Weighted clusters for the spin-1/2 Heisenberg model on the J₁–J₂ pyrochlore lattice, J = (1, −0.2)

Spins 1/2 sit on the infinite J₁–J₂ pyrochlore lattice. Its 3D cell has four sites (A1 to A4), and A2(0,0,1) is A2 shifted by (0,0,1) cells. Each cell's 36 bonds form two symmetry classes:
class 1, J₁ = 1: A1–A2, A1–A2(0,0,1), A1–A3, A1–A3(1,0,0), A1–A4, A1–A4(0,1,0), A2–A3(1,0,0), A2–A3(0,0,−1), A2–A4(0,1,0), A2–A4(0,0,−1), A3–A4, A3–A4(−1,1,0) (first neighbours, making a connected net)
class 2, J₂ = −0.2: A1–A2(−1,0,0), A1–A2(0,−1,0), A1–A2(1,0,1), A1–A2(0,1,1), A1–A3(0,1,0), A1–A3(0,0,−1), A1–A3(1,−1,0), A1–A3(1,0,1), A1–A4(1,0,0), A1–A4(0,0,−1), A1–A4(−1,1,0), A1–A4(0,1,1), A2–A3, A2–A3(0,1,0), A2–A3(1,0,−1), A2–A3(1,−1,−1), A2–A4, A2–A4(1,0,0), A2–A4(0,1,−1), A2–A4(−1,1,−1), A3–A4(−1,0,0), A3–A4(0,1,0), A3–A4(−1,0,−1), A3–A4(0,1,1) (second neighbours, making a connected net)
H = Σ J Sᵢ·Sⱼ counts each bond once, with ħ = 1. Bound the ground-state energy per site, e.

Bounds are rounded outwards (lower ones down, upper ones up), and a tiny safety margin can shift even round values. Gaps and percentages come from the printed numbers.

Let c₁, c₂ be the means of ⟨S·S⟩ over each class. Then e = 3c₁ − 1.2 c₂. Adding angular momenta shows −c₂ ≥ −1/4 on a bond and 3c₁ ≥ −3/4 on a triangle (A1, A2, A4(0,1,0)). Multiplying by 1.2 and 1 and summing gives e ≥ −1.0500.

Any state bounds e from above. These repeat a unit along the given cell vectors, perhaps with commuting or disjoint gates on top, so that interval arithmetic can evaluate them on the infinite lattice.
optimized unit | repeated by | e ≤
24 unentangled spins | (1,0,2) (1,−1,−1) (0,2,0) | −0.3503
eight spins with 72 commuting gates exp(−iθSᶻSᶻ), one a bond, in local axes | (1,0,0) (1,−1,1) (0,1,1) | −0.5188
one 16-site cluster | (1,0,2) (1,0,0) (1,−2,0) | −0.4687
one 16-site cluster joined by three 4-site gates | (1,1,1) (1,0,2) (1,−1,−1) | −0.5308

For Anderson's cluster bound, spread one cell's total couplings, 12 for c₁ and −4.8 for c₂, over the matching terms in a cluster, to make an operator W. Averaged over its symmetry copies, ⟨W⟩ = 4e in the ground state, so e ≥ λ/4 for its lowest eigenvalue λ. The weights can be tuned, and other terms added with weights that cancel over equivalent places, since neither changes that average. These are six of 50 clusters tried with tuned weights, each the best trade-off of bound and simplicity in its size range, except V, picked as a weaker contrast:
I, a triangle with two of its 33 neighbours: A1, A2, A4, A3, A3(1,0,0)
II, A1 with six of its 18 neighbours: A1, A2, A3, A4, A2(0,0,1), A3(1,0,0), A4(0,1,0)
III, a class-1 bond with eight of its 26 neighbours: A1, A2, A3(1,0,0), A4(0,1,0), A1(0,0,−1), A2(0,0,1), A3, A4, A3(0,0,−1), A4(0,0,−1)
IV, a triangle with ten of its 33 neighbours: A1, A2, A4, A3, A3(1,0,0), A2(0,0,1), A4(0,1,0), A2(0,−1,0), A4(0,0,−1), A3(0,0,−1), A3(1,−1,0), A1(0,−1,0), A1(0,0,−1)
V, A1 with six of its 18 neighbours and six further sites: A1, A2, A3, A4, A2(0,0,1), A3(1,0,0), A4(0,1,0), A1(1,0,0), A1(−1,0,0), A1(0,1,0), A1(0,−1,0), A1(0,0,1), A1(0,0,−1)
VI, a class-1 tetrahedron with twelve of its 36 neighbours: A1, A2, A3(1,0,0), A4(0,1,0), A3, A4, A1(1,0,0), A1(0,1,0), A1(0,0,−1), A2(0,0,1), A3(0,1,0), A3(0,0,−1), A4(1,0,0), A4(0,0,−1), A2(1,0,1), A2(0,1,1)

The table has certified lower bounds on e, with the number of free weights in brackets. The gap is from a row's best bound to the best trial state's energy, relative to that energy's magnitude, 0.5308.
cluster | sites | bonds by class | equal weights | tuned weights | added pair terms | added four-site terms | gap | seconds
I | 5 | 6+3 | −0.8925 | −0.8161 (3) | none free | −0.7965 (4) | 50% | <0.1
II | 7 | 12+6 | −0.7251 | −0.6916 (1) | none free | none free | 30% | <0.1
III | 10 | 18+12 | −0.7260 | −0.6766 (8) | −0.6745 (9) | −0.6587 (52) | 24% | 0.8
IV | 13 | 24+19 | −0.6964 | −0.6560 (21) | −0.6504 (32) | not run | 23% | 3
V | 13 | 18+18 | −1.0074 | −0.6833 (3) | −0.6700 (4) | −0.6621 (14) | 25% | 2
VI | 16 | 30+24 | −0.7120 | −0.6519 (2) | none free | not run | 23% | 15
On IV, tuned weights close 24% of the gap from −0.6964 and added pair terms 3.4%. The 10 sites of III beat the 13 of V by 0.0034.

Number the sites of VI from 1 to 16. Each row's terms share its weight evenly.
for | terms | equal weight | mean in a ground state of that W | tuned weight
c₁ | 1–2, 1–3, 1–4, 2–3, 2–4, 3–4 | 2.4 | −0.136 | 5.9
c₁ | 1–5, 1–6, 1–10, 2–9, 2–12, 2–14, 3–7, 3–13, 3–15, 4–8, 4–11, 4–16 | 4.8 | −0.202 | 4.2
c₁ | 5–6, 5–10, 6–10, 7–13, 7–15, 8–11, 8–16, 9–12, 9–14, 11–16, 12–14, 13–15 | 4.8 | −0.245 | 1.9
c₂ | 1–11, 1–12, 1–13, 1–14, 1–15, 1–16, 2–5, 2–6, 2–7, 2–8, 2–11, 2–13, 3–6, 3–8, 3–9, 3–10, 3–14, 3–16, 4–5, 4–7, 4–9, 4–10, 4–12, 4–15 | −4.8 | 0.078 | −4.8
Equal weights let c₁ be −0.245 on 5–6 but −0.136 on the equivalent 1–2. Tuning gives these two terms the weights 0.16 and 0.98, and both means become −0.178 in a mixture of the tuned W's lowest states. For total Sᶻ = 0, 1, 2, 3, 4, W's lowest levels are −2.6075, −2.5580, −2.4774, −2.3186, −2.1169, and no other sector goes below the least of them. With these rounded weights, interval Cholesky factorization proves W ≥ −2.6076, so e ≥ −0.6519.

The best lower bound is the table's entry for IV with added pair terms, whose certificate isn't printed. So −0.6504 ≤ e ≤ −0.5308, which is 0.1805 to 0.3001 below the unentangled state's −0.3503.
uncertified mean | optimum of cluster IV | best trial state | difference × coefficient in e
c₁ | −0.1785 | −0.1527 | 0.0774
c₂ | 0.0956 | 0.0607 | 0.0419
The last column adds up to 0.1193, which differs from cluster IV's gap of 0.1196 owing to rounding.

Retuning cluster IV, without added terms, at other values of J₂ gives these bounds, beside its uncertified means:
J₂ | e ≥ | c₁ | c₂
−0.8 | −1.0684 | −0.16 | 0.12
−0.6 | −0.9233 | −0.17 | 0.12
−0.4 | −0.7842 | −0.17 | 0.11
0.2 | −0.6069 | −0.16 | −0.09
0.6 | −1.0230 | −0.07 | −0.22
Used as a trial state at another J₂, the original ground state has energy e + (6c₂)(J₂ + 0.2), which can't be below that row's bound. Since e ≤ −0.5308, J₂ = 0.2 gives c₂ ≥ (−0.6069 + 0.5308)/2.4 ≥ −0.032 and J₂ = −0.8 gives c₂ ≤ (−1.0684 + 0.5308)/(−3.6) ≤ 0.150.